Glauber dynamics of a lattice gas on the centred square lattice

Every site of the centred square lattice (each corner site has 4 axial bonds and 4 diagonal bonds; each centre site has 4 diagonal bonds) has a particle (●) or none (○). A configuration's weight has a factor 1/2 per axial bond with both ends occupied, 0 per diagonal bond with both ends occupied, 1/4 per particle on corner sites and 1/5 per particle on centre sites. At rate 1 each site is redrawn given the rest. Bound the generator's least nonzero decay rate Δ, for all large periodic systems whose sides are multiples of 6 cells.

All bounds and ranges are rounded outwards (lower limits down, upper ones up). The percentage width comes from the printed bounds.

Dobrushin's bound. A one-site difference between two coupled copies heals at rate 1. It spreads to a neighbour no faster than its influence, the total variation by which it changes that neighbour's law. So Δ ≥ 1 − Σ influence. Throughout, outside neighbours are treated as independent, even if shared or adjacent, which only adds cases. A site's law, as one neighbour (the partner) changes, with one row for each value of its odds:
other neighbours | odds ●:○ without the partner | P(●) if the partner is ●, ○ | influence
corner site, axial bond:
axial ●●●, diagonal ●●●● | 0:1 | 0, 0 | 0
axial ●●●, diagonal ○○○○ | 1:32 | 1/65, 1/33 | 32/2145
axial ●●○, diagonal ○○○○ | 1:16 | 1/33, 1/17 | 16/561
axial ●○○, diagonal ○○○○ | 1:8 | 1/17, 1/9 | 8/153
axial ○○○, diagonal ○○○○ | 1:4 | 1/9, 1/5 | 4/45
corner site, diagonal bond (largest only):
axial ●●●●, diagonal ○○○ | 1:64 | 0, 1/65 | 1/65
axial ●●●○, diagonal ○○○ | 1:32 | 0, 1/33 | 1/33
axial ●●○○, diagonal ○○○ | 1:16 | 0, 1/17 | 1/17
axial ●○○○, diagonal ○○○ | 1:8 | 0, 1/9 | 1/9
axial ○○○○, diagonal ○○○ | 1:4 | 0, 1/5 | 1/5
centre site, diagonal bond:
diagonal ●●● | 0:1 | 0, 0 | 0
diagonal ○○○ | 1:5 | 0, 1/6 | 1/6
Here weighting corner and centre sites 22:19 multiplies each term by the neighbour's weight over the site's, and 1 − max(4·4/45 + (38/11)·1/6, (88/19)·1/5) gives Δ ≥ 34/495.

Pairs. Minus the generator is a sum H of projectors hₓ = 1 − (conditional average over site x), which commute unless adjacent, so H² ≥ H + Σ{h,h′} over bonds. Also {h,h′} ≥ −c(th + h′/t) for any t > 0, with c the two sites' maximal correlation given the rest. The largest distinct values:
bond | their odds without each other | joint weights | c²
axial | 1:16, 1:4 | [[1,8], [32,128]] | 128²/(9·160·33·136) = 0.00254
axial | 1:8, 1:8 | [[1,16], [16,128]] | 128²/(17·144·17·144) = 0.00273
axial | 1:8, 1:4 | [[1,8], [16,64]] | 64²/(9·80·17·72) = 32/6885
axial | 1:4, 1:4 | [[1,8], [8,32]] | 32²/(9·40·9·40) = 16/2025
diagonal | 1:32, 1:5 | [[0,5], [32,160]] | 160²/(5·192·32·165) = 1/198
diagonal | 1:16, 1:5 | [[0,5], [16,80]] | 80²/(5·96·16·85) = 1/102
diagonal | 1:8, 1:5 | [[0,5], [8,40]] | 40²/(5·48·8·45) = 1/54
diagonal | 1:4, 1:5 | [[0,5], [4,20]] | 20²/(5·24·4·25) = 1/30
So c ≤ 4/45 on axial bonds and 0.1826 on diagonal bonds. Then weighting corner and centre sites 14:11 multiplies each term by the neighbour's weight over the site's, and 1 − max(4·4/45 + (22/7)·0.1826, (56/11)·0.1826) gives Δ ≥ 0.0704.

The coefficient of h may depend on the other sites, which h leaves alone. An exact check shows {h,h′} + ah + a′h′ ≥ 0 with these a, listed by the site's odds without its partner, for partner ●, ○ (a dash where h vanishes):
corner site, axial bond: 1:32 → 0.197, 0.013; 1:16 → 0.243, 0.022; 1:8 → 0.303, 0.036; 1:4 → 0.374, 0.05
corner site, diagonal bond: 1:64 → –, 0.013; 1:32 → –, 0.025; 1:16 → –, 0.047; 1:8 → –, 0.089; 1:4 → –, 0.16
centre site, diagonal bond: 1:5 → –, 0.209
Over its bonds, a site's a add up to 4·0.197 + 4·0.013 = 0.84 amid axial ●●●●, diagonal ○○○○ (corner); 0.013 + 3·0.243 + 4·0.025 = 0.842 amid axial ●●●○, diagonal ○○○○ (corner); 2·0.022 + 2·0.303 + 4·0.047 = 0.838 amid axial ●●○○, diagonal ○○○○ (corner); 3·0.036 + 0.374 + 4·0.089 = 0.838 amid axial ●○○○, diagonal ○○○○ (corner); 4·0.05 + 4·0.16 = 0.84 amid axial ○○○○, diagonal ○○○○ (corner); 4·0.209 = 0.836 amid diagonal ○○○○ (centre). The largest possible sum is 0.842, so Δ ≥ 0.158.

Clusters. A semidefinite program shares the products in H² among the bonds and the connected sets of k sites, so that each set's Σb{h,h′} + Σah is ≥ 0 for every boundary. Then Δ ≥ 1 − Σa, summed over the sets that contain a site.
k | shapes | boundary cases | Δ ≥ (each a constant) | Δ ≥ (each a depends on the neighbours) | unknowns in the latter | seconds
2 | 2 | 25 | 0.0705 | 0.164 | 14 | 0.04
3 | 5 | 220 | 0.466 | 0.478 | 80 | 0.4
4 | 14 | 1764 | 0.514 | 0.523 | 305 | 6
Without the positive products of non-neighbours, k = 4 gives 0.479.

Upper bound. Δ ≤ ⟨H²⟩/⟨H⟩ for any test function. Take Σεₓuₓ, with u = 1, 0 on ●, ○ and ε changing sign across diagonal bonds only, of size 3:4 on corner and centre sites. With dₓ = hₓuₓ, the ratio is 1 + 2Σ_bonds Re(ε*ε′)⟨dd′⟩/Σ_sites |ε|²⟨d²⟩. Each average lies between its extremes over all boundary conditions of a surrounding patch:
patch | ⟨d²⟩ corner | ⟨d²⟩ centre | ⟨dd′⟩ axial | ⟨dd′⟩ diagonal | Δ ≤
14 sites (0.1 s) | 0.076 to 0.0971 | 0.074 to 0.126 | 0.0045 to 0.0103 | 0.0082 to 0.0158 | 0.856
20 sites (2 s) | 0.076 to 0.092 | 0.081 to 0.101 | 0.0045 to 0.00612 | 0.0086 to 0.0128 | 0.753
Per cell, the last is 1 + (36·0.00612 − 96·0.0086)/(9·0.092 + 16·0.101). So 0.523 ≤ Δ ≤ 0.753, a width of 31% of the upper bound.